Weighted clusters for the spin-1 Heisenberg model on a bond-depleted simple cubic lattice, J = (−0.3, −0.8, 1)

Spins 1 sit on an infinite simple cubic lattice with 1/6 of its bonds removed. Its 3D cell has eight sites (A1 to A4, B1 to B4), and B3(1,0,0) is B3 shifted by (1,0,0) cells. Each cell's 20 bonds form three symmetry classes:
class 1, J₁ = −0.3: A1–B3, A1–B3(1,0,0), A2–B2, A2–B2(1,0,0), A3–B1, A3–B1(−1,0,0), A4–B4, A4–B4(−1,0,0) (making chains)
class 2, J₂ = −0.8: A1–B1, A1–B4, A2–B1, A2–B4, A3–B2, A3–B3, A4–B2, A4–B3 (making squares)
class 3, J₃ = 1: A1–A3(1,0,1), A1–A4(0,−1,0), A2–A3(1,1,0), A2–A4(0,0,−1) (making squares)
H = Σ J Sᵢ·Sⱼ counts each bond once, with ħ = 1. Bound the ground-state energy per site, e.

Bounds are rounded outwards (lower ones down, upper ones up), and a tiny safety margin can shift even round values. Gaps and percentages come from the printed numbers.

Let c₁, c₂, c₃ be the means of ⟨S·S⟩ over each class. Then e = −0.3 c₁ − 0.8 c₂ + 0.5 c₃. Adding angular momenta shows −c₁ ≥ −1 on a bond, −c₂ ≥ −1 on a bond and 2c₃ ≥ −3 on a two-arm star (A1, A4(0,−1,0), A3(1,0,1)). Multiplying by 0.3, 0.8 and 0.25 and summing gives e ≥ −1.8500.

Any state bounds e from above. These repeat a unit along the given cell vectors, perhaps with commuting or disjoint gates on top, so that interval arithmetic can evaluate them on the infinite lattice.
optimized unit | repeated by | e ≤
16 unentangled spins | (1,1,1) (1,0,0) (0,1,−1) | −1.6 + 10⁻⁶
16 spins with 40 commuting gates exp(−iθSᶻSᶻ), one a bond, in local axes | (1,1,1) (1,0,0) (0,1,−1) | −1.6649
two 8-site clusters | (1,1,1) (1,0,0) (0,1,−1) | −1.6712
two 8-site clusters joined by four 3-site and two 2-site gates | (1,1,1) (1,0,0) (0,1,−1) | −1.6734

For Anderson's cluster bound, spread one cell's total couplings, −2.4 for c₁, −6.4 for c₂ and 4 for c₃, over the matching terms in a cluster, to make an operator W. Averaged over its symmetry copies, ⟨W⟩ = 8e in the ground state, so e ≥ λ/8 for its lowest eigenvalue λ. The weights can be tuned, and other terms added with weights that cancel over equivalent places, since neither changes that average. These are five of 38 clusters tried with tuned weights, each the best trade-off of bound and simplicity in its size range, except IV, picked as a weaker contrast:
I, a class-3 bond with four of its ten neighbours: A1, A3(1,0,1), A2(0,−1,1), A4(0,−1,0), B1(0,0,1), B2(1,0,1)
II, A1 with five of its six neighbours and one further site: A1, B3, A4(0,−1,0), A3(1,0,1), B1, B4, A2(0,−1,1)
III, A1 with its six neighbours and one further site: A1, A4(0,−1,0), A3(1,0,1), A2(0,−1,1), B1, B4, B3, B3(1,0,0)
IV, a hexagon with two of its 18 neighbours: A1, B1, A3, A2(−1,−1,0), B2(0,−1,0), A4(0,−1,0), B3, B4(−1,−1,0)
V, A1 with its six neighbours and three further sites: A1, A4(0,−1,0), A3(1,0,1), A2(0,−1,1), B1, B4, B3, B3(1,0,0), B2(0,−1,0), B2(1,0,1)

The table has certified lower bounds on e, with the number of free weights in brackets. The gap is from a row's best bound to the best trial state's energy, relative to that energy's magnitude, 1.6734.
cluster | sites | bonds by class | equal weights | tuned weights | added pair terms | added four-site terms | gap | seconds
I | 6 | 1+1+4 | −1.7564 | −1.7425 (3) | −1.7425 (10) | −1.7425 (16) | 4.1% | 0.2
II | 7 | 1+2+4 | −1.7430 | −1.7233 (1) | −1.7233 (4) | none free | 3.0% | 0.3
III | 8 | 2+2+4 | −1.7377 | −1.7158 (1) | −1.7158 (4) | none free | 2.5% | 0.5
IV | 8 | 4+4+2 | −1.8300 | none free | none free | none free | 9.4% | 0.1
V | 10 | 2+4+4 | −1.7223 | −1.7143 (2) | −1.7138 (12) | not run | 2.4% | 11
On V, tuned weights close 16% of the gap from −1.7223 and added pair terms 1.0%. The 7 sites of II beat the 8 of IV by 0.1067.

Number the sites of III from 1 to 8. Each row's terms share its weight evenly.
for | terms | equal weight | mean in a ground state of that W | tuned weight
c₁ | 1–7, 1–8 | −2.4 | 0.975 | −2.4
c₂ | 1–5, 1–6 | −6.4 | 0.993 | −6.4
c₃ | 1–2, 1–3 | 2 | −1.158 | 3.1
c₃ | 2–4, 3–4 | 2 | −1.445 | 0.9
Equal weights let c₃ be −1.445 on 2–4 but −1.158 on the equivalent 1–2. Tuning gives these two terms the weights 0.45 and 1.6, and both means become −1.276 in a mixture of the tuned W's lowest states. For total Sᶻ = 2, 3, 4, 5, 6, W's lowest levels are −13.7262, −13.7262, −13.7262, −12.2811, −10.3893, and no other sector goes below the least of them. With these rounded weights, interval Cholesky factorization proves W ≥ −13.7262, so e ≥ −1.7158.

The best lower bound is the table's entry for V with added pair terms, whose certificate isn't printed. So −1.7138 ≤ e ≤ −1.6734, which is 0.0734 to 0.1138 below the unentangled state's −1.6. Quantum Monte Carlo on 768 sites at temperature 1/20 gives an uncertified −1.6765 ± 0.0004, 92% of the way from the lower bound to the upper.
uncertified mean | optimum of cluster V | best trial state | difference × coefficient in e
c₁ | 0.9720 | 0.9519 | 0.0060
c₂ | 0.9827 | 0.9639 | 0.0150
c₃ | −1.2721 | −1.2335 | 0.0193
The last column adds up to 0.0403, which differs from cluster V's gap of 0.0404 owing to rounding.

Retuning cluster III, without added terms, at other values of J₁ gives these bounds, beside its uncertified means:
J₁ | e ≥ | c₁ | c₂ | c₃
−0.9 | −2.3042 | 0.99 | 0.99 | −1.24
−0.7 | −2.1065 | 0.99 | 0.99 | −1.25
−0.5 | −1.9099 | 0.98 | 0.99 | −1.26
−0.1 | −1.5290 | 0.89 | 0.98 | −1.30
0.1 | −1.5618 | −1.19 | 0.99 | −1.30
0.5 | −2.0501 | −1.25 | 1.00 | −1.25
Used as a trial state at another J₁, the original ground state has energy e + (c₁)(J₁ + 0.3), which can't be below that row's bound. Since e ≤ −1.6734, J₁ = −0.1 gives c₁ ≥ (−1.5290 + 1.6734)/0.2 ≥ 0.722.